From D towards DQG, one inequality at a time: quintet TaH at 3 Å, (6e, 7o)

The bond is stretched from 1.78 to 3 Å. H is the Coulomb Hamiltonian of 6 electrons in the 7 natural orbitals of a ⁵A₁ CASSCF/def2-SVP (core potential on Ta) solution, with 4 inner orbitals (2 a₁, 1 b₁, 1 b₂) kept full. This finite model is defined by its integrals in double precision, and its lower bounds say nothing about the continuum.

Orbitals (C2v labels; main atomic weights; outer means beyond the valence shells):
1 (a₁): σ; H 1s 53%, Ta 6s 41%
2 (a₁): σ*; Ta 6s 55%, H 1s 28%
3 (a₂): Ta 5dδ
4 (b₁), 5 (b₂): Ta 5dπ
6 (a₁): partly outer σ
7 (a₁): outer σ

The determinant Φ with occupations |2111100⟩ and unpaired spins up lies at −56.7649 hartree. E is H's lowest quintet eigenvalue, in millihartree (mEh) from there, and −E will be called the correlation energy. Starting from the D lower bound, how much does each short violated inequality of type Q or G buy?

Energy bounds are rounded outwards (lower ones down, upper ones up). The gaps and percentages that follow come from the printed numbers, and are rounded up where marked ≤.

⟨H⟩ is linear in the one- and two-electron density matrices (the moments), so its minimum under conditions that every state obeys is a lower bound, here certified in interval arithmetic. The minimizing moments are called the optimum. With annihilators a, occupations n = a†a and their total N, ⟨B†B⟩ ≥ 0 for any linear combination B of monomials aa (D), a†a† (Q) or a†a (G). With S_z = S = 2, the sum rules are ⟨X(N↑ − 5)⟩ = ⟨X(N↓ − 1)⟩ = ⟨XS₊⟩ = 0 for X = 1 or a†a.

Full CI (35 ⁵A₁ functions) gives a state Ψ with the leading weights |2111100⟩ 0.917, |1111110⟩ 0.035, |0111120⟩ 0.022, |0211110⟩ 0.015, |1011120⟩ 0.0076, |1211100⟩ 0.0012 and occupations 1.880, 1.007, 1.000, 1.000, 1.000, 0.111, 0.002. Ψ proves E ≤ −38.5857 and is numerically exact, so a lower bound's gap to that is its own slack. D gives E ≥ −1209.2, a gap of 3034% of the correlation energy, and DQG gives E ≥ −38.5858 (≤ 0.00026%, in 0.5 s). Each step below finds a few monomials that expose a violation in the last optimum, imposes the condition on all their combinations (a small block of its matrix), and minimizes again. Progress is given as a share of the way from D to DQG. Moments are uncertified, and those of the D optimum include the occupations 1.888, 0.777, 3.000, 0.000, 0.000, 0.334, 0.000.

Step 1. The optimum violates G on orbitals 1 [σ] and 3 [Ta 5dδ]. For B = a†₃↑a₁↑, B†B = n₁↑(1−n₃↑) = n₁↑ − n₁↑n₃↑ has the rounded mean 0.000 in Ψ, but −4.724 in that optimum. Then E ≥ −1150.0, up by 59.2, and 5.1% of the way.

Step 2. The optimum violates G on orbitals 1 [σ] and 4 [Ta 5dπ]. For B = a†₁↑a₄↑, B†B = (1−n₁↑)n₄↑ = n₄↑ − n₁↑n₄↑ has the mean 0.040 in Ψ, but −1.456 in that optimum. Then E ≥ −1150.0, with no visible gain.

Step 3. The optimum violates G on orbitals 1 [σ] and 5 [Ta 5dπ]. For B = a†₅↑a₁↑, B†B = n₁↑(1−n₅↑) = n₁↑ − n₁↑n₅↑ has the mean 0.002 in Ψ, but −3.157 in that optimum. Then E ≥ −1038.5, up by 111.5, and 15% of the way.

Step 4. The optimum violates G on orbitals 2 [σ*] and 4 [Ta 5dπ]. For B = a†₄↑a₂↑, B†B = n₂↑(1−n₄↑) = n₂↑ − n₂↑n₄↑ has the mean 0.002 in Ψ, but −2.345 in that optimum. Then E ≥ −1011.4, up by 27.1, and 17% of the way.

Step 5. The optimum violates Q on orbitals 1 [σ], 2 [σ*] and 7 [outer σ]. Take B₁ = a†₁↑a†₇↑ and B₂ = a†₂↑a†₇↑.
rounded mean of | Ψ | after step 4
B₁†B₁ = (1−n₁↑)(1−n₇↑) = 1 − n₁↑ − n₇↑ + n₁↑n₇↑ | 0.039 | −0.256
B₂†B₂ = (1−n₂↑)(1−n₇↑) = 1 − n₂↑ − n₇↑ + n₂↑n₇↑ | 0.036 | −0.311
B₁†B₂ = −(1 − n₇↑)a†₂↑a₁↑ | 0.032 | −0.800
The last column's −0.311 for B₂ is already impossible, and the cross term makes it worse. For B = B₁ + B₂, ⟨B†B⟩ = −0.256 − 0.311 − 2×0.800 = −2.167, against 0.139 in Ψ. Then E ≥ −808.1, up by 203.3, and 34% of the way.

Step 6. The optimum violates G on orbitals 4 [Ta 5dπ] and 6 [partly outer σ]. For B = a†₆↑a₄↑, B†B = n₄↑(1−n₆↑) = n₄↑ − n₄↑n₆↑ has the mean 0.921 in Ψ, but −1.791 in that optimum. Then E ≥ −745.5, up by 62.6, and 40% of the way.

Step 7. The optimum violates G on orbitals 3 [Ta 5dδ] and 6 [partly outer σ]. For B = a†₃↑a₆↑, B†B = (1−n₃↑)n₆↑ = n₆↑ − n₃↑n₆↑ has the rounded mean 0.000 in Ψ, but −2.196 in that optimum. Then E ≥ −731.5, up by 14.0, and 41% of the way.

Step 8. The optimum violates G on orbitals 5 [Ta 5dπ] and 6 [partly outer σ]. For B = a†₆↑a₅↑, B†B = n₅↑(1−n₆↑) = n₅↑ − n₅↑n₆↑ has the mean 0.921 in Ψ, but −1.935 in that optimum. Then E ≥ −673.8, up by 57.7, and 46% of the way.

Step 9. The optimum violates G on orbitals 1 [σ], 4 [Ta 5dπ] and 6 [partly outer σ]. Take B₁ = a†₁↑a₄↑ and B₂ = a†₆↑a₄↑.
rounded mean of | Ψ | after step 8
B₁†B₁ = (1−n₁↑)n₄↑ = n₄↑ − n₁↑n₄↑ | 0.040 | 0.000
B₂†B₂ = n₄↑(1−n₆↑) = n₄↑ − n₄↑n₆↑ | 0.921 | 0.000
B₁†B₂ = −n₄↑a†₆↑a₁↑ | −0.047 | −1.078
In the last column B₁ has a mean square of about zero, which by Cauchy–Schwarz leaves no room for such a cross term. For B = B₁ + B₂, ⟨B†B⟩ = 0.000 + 0.000 − 2×1.078 = −2.156, against 0.867 in Ψ. Then E ≥ −651.9, up by 21.9, and 48% of the way.

Step 10. The optimum violates G on orbitals 1 [σ], 5 [Ta 5dπ] and 6 [partly outer σ]. Take B₁ = a†₆↑a₅↑ and B₂ = a†₁↑a₅↑.
rounded mean of | Ψ | after step 9
B₁†B₁ = n₅↑(1−n₆↑) = n₅↑ − n₅↑n₆↑ | 0.921 | 0.000
B₂†B₂ = (1−n₁↑)n₅↑ = n₅↑ − n₁↑n₅↑ | 0.040 | −0.054
B₁†B₂ = −n₅↑a†₁↑a₆↑ | −0.047 | −0.835
The last column's −0.054 for B₂ is already impossible, and the cross term makes it worse. For B = B₁ + B₂, ⟨B†B⟩ = 0.000 − 0.054 − 2×0.835 = −1.724, against 0.867 in Ψ. Then E ≥ −618.2, up by 33.7, and 50% of the way.

Some later steps, taken in the same way:
step | type | the block's lowest eigenvalue | E ≥ | of the way | gap over −E
15 | Q | −0.76 | −533.7 | 58% | 1283%
20 | G | −0.52 | −508.6 | 60% | 1218%
30 | Q | −0.27 | −388.5 | 70% | 907%
40 | G | −0.17 | −270.5 | 80% | 601%

At step 10, withdrawing the block of step 1, 2, 3, 4, 5, 6, 7, 8, 9 or 10 would cost 80.8, under 0.1, 23.1, 23.0, 269.0, under 0.1, 54.6, under 0.1, 44.4 or 33.7 mEh. After step 40, the whole matrices still have an eigenvalue of −0.75 in Q and −0.83 in G.